Ground state of a quantum graph with one independent loop and four Dirichlet ends

The wires are AB, BC, BD, CE, CF, FG, GH, GI, HJ, HK, JL, JN, KM, MN, FO, KO, MO, NO of length 1. On each, the Hamiltonian is −d²/dx². At an end marked O, ψ = 0. At the vertices A to N, ψ is continuous and its outgoing slopes add up to zero. Bound the lowest level λ₁.

Bounds are rounded outwards (lower ones down, upper ones up), and the tabulated energies are rounded up. Gaps come from the printed bounds.

The total length is 18, and cutting AB, BC, BD, CE, CF, GI or JL would isolate a part from O, so rearrangement onto an interval with one free end gives λ₁ ≥ π²/1296 ≥ 0.00761.

The torsion function w solves −w″ = 1. Its vertex values, named after the vertices, obey Σ(own − neighbour's)/ℓ = Σℓ/2, summed over a vertex's wires, of lengths ℓ:

2A − 2B = 1
−2A + 6B − 2C − 2D = 3
−2B + 6C − 2E − 2F = 3
−2B + 2D = 1
−2C + 2E = 1
−2C + 6F − 2G = 3
−2F + 6G − 2H − 2I = 3
−2G + 6H − 2J − 2K = 3
−2G + 2I = 1
−2H + 6J − 2L − 2N = 3
−2H + 6K − 2M = 3
−2J + 2L = 1
−2K + 6M − 2N = 3
−2J − 2M + 6N = 3

So (A, B, C, D, E, F, G, H, I, J, K, L, M, N) = (1838, 1773, 1448, 1838, 1513, 863, 946, 769, 1011, 727, 439, 792, 353, 425)/130.

wire | ℓ | w, with x from the first end | maximum | ∫w | ∫w²
AB | 1 | 919/65 − x²/2 | 14.14 at A | 13.97 | 195.23
BC | 1 | 1773/130 − 2x − x²/2 | 13.64 at B | 12.47 | 156.07
BD | 1 | 1773/130 + x − x²/2 | 14.14 at D | 13.97 | 195.23
CE | 1 | 724/65 + x − x²/2 | 11.64 at E | 11.47 | 131.62
CF | 1 | 724/65 − 4x − x²/2 | 11.14 at C | 8.97 | 82.18
FG | 1 | 863/130 + 74x/65 − x²/2 | 7.277 at G | 7.04 | 49.61
GH | 1 | 473/65 − 56x/65 − x²/2 | 7.277 at G | 6.68 | 44.77
GI | 1 | 473/65 + x − x²/2 | 7.777 at I | 7.61 | 57.94
HJ | 1 | 769/130 + 23x/130 − x²/2 | 5.931 at x = 23/130 | 5.84 | 34.08
HK | 1 | 769/130 − 53x/26 − x²/2 | 5.915 at H | 4.73 | 22.91
JL | 1 | 727/130 + x − x²/2 | 6.092 at L | 5.93 | 35.14
JN | 1 | 727/130 − 237x/130 − x²/2 | 5.592 at J | 4.51 | 20.83
KM | 1 | 439/130 − 21x/130 − x²/2 | 3.377 at K | 3.13 | 9.83
MN | 1 | 353/130 + 137x/130 − x²/2 | 85/26 at N | 3.08 | 9.49
FO | 1 | 863/130 − 399x/65 − x²/2 | 6.638 at F | 3.40 | 15.25
KO | 1 | 439/130 − 187x/65 − x²/2 | 3.377 at K | 1.77 | 4.09
MO | 1 | 353/130 − 144x/65 − x²/2 | 2.715 at M | 1.44 | 2.69
NO | 1 | 85/26 − 36x/13 − x²/2 | 85/26 at N | 67/39 | 3.84

For a positive function, the least value of −w″/w is a lower bound (Barta), so λ₁ ≥ 1/max w ≥ 0.07072. As a trial state, w gives λ₁ ≤ ∫w/∫w² ≈ 117.73/1070.8, at most 0.1100.

Grounding one more vertex (ψ = 0 there) gives a lowest level of at most λ₂. The new torsion function peaks at 5.865 for A, 5.263 for B, 5.018 for C, 5.865 for D, 6.726 for E, 15/2 for F, 21/2 for G, 73/6 for H, 12.18 for I, 13.14 for J, 13.43 for K, 313/23 for L, 13.79 for M and 13.67 for N. With C grounded it has A = 3, B = 5/2, D = 3, E = 1/2, F = 211/114, G = 77/19, H = 485/114, I = 173/38, J = 515/114, K = 307/114, L = 286/57, M = 265/114, N = 317/114 and peaks at L, so Barta gives λ₂ ≥ 0.199.

The energy of w is 117.73/1070.8 ≈ 0.10995, and its variance is 18/1070.8 − 0.10995² ≈ 0.00472. Temple's bound is 0.10995 − 0.00472/(0.199 − 0.10995), so λ₁ ≥ 0.0569, no better than Barta's 0.07072. Each further step solves −v″ = w and replaces w by v. The table gives its energy and variance, and Temple's bound both with λ₂ ≥ 0.199 and with λ₂ ≥ 0.279, which an exact count of levels proves.

step | upper | variance | lower, with 0.199 | with 0.279 | smaller gap/upper | time so far
1 | 0.1100 | 0.00472 | 0.0569 | 0.0820 | 25% | <1 ms
2 | 0.096723 | 0.000321 | 0.09358 | 0.09496 | 1.8% | 3 ms
3 | 0.095203 | 3.7×10⁻⁵ | 0.09484 | 0.09500 | 0.21% | 5 ms
4 | 0.0950263 | 4.2×10⁻⁶ | 0.094985 | 0.095003 | 0.025% | 8 ms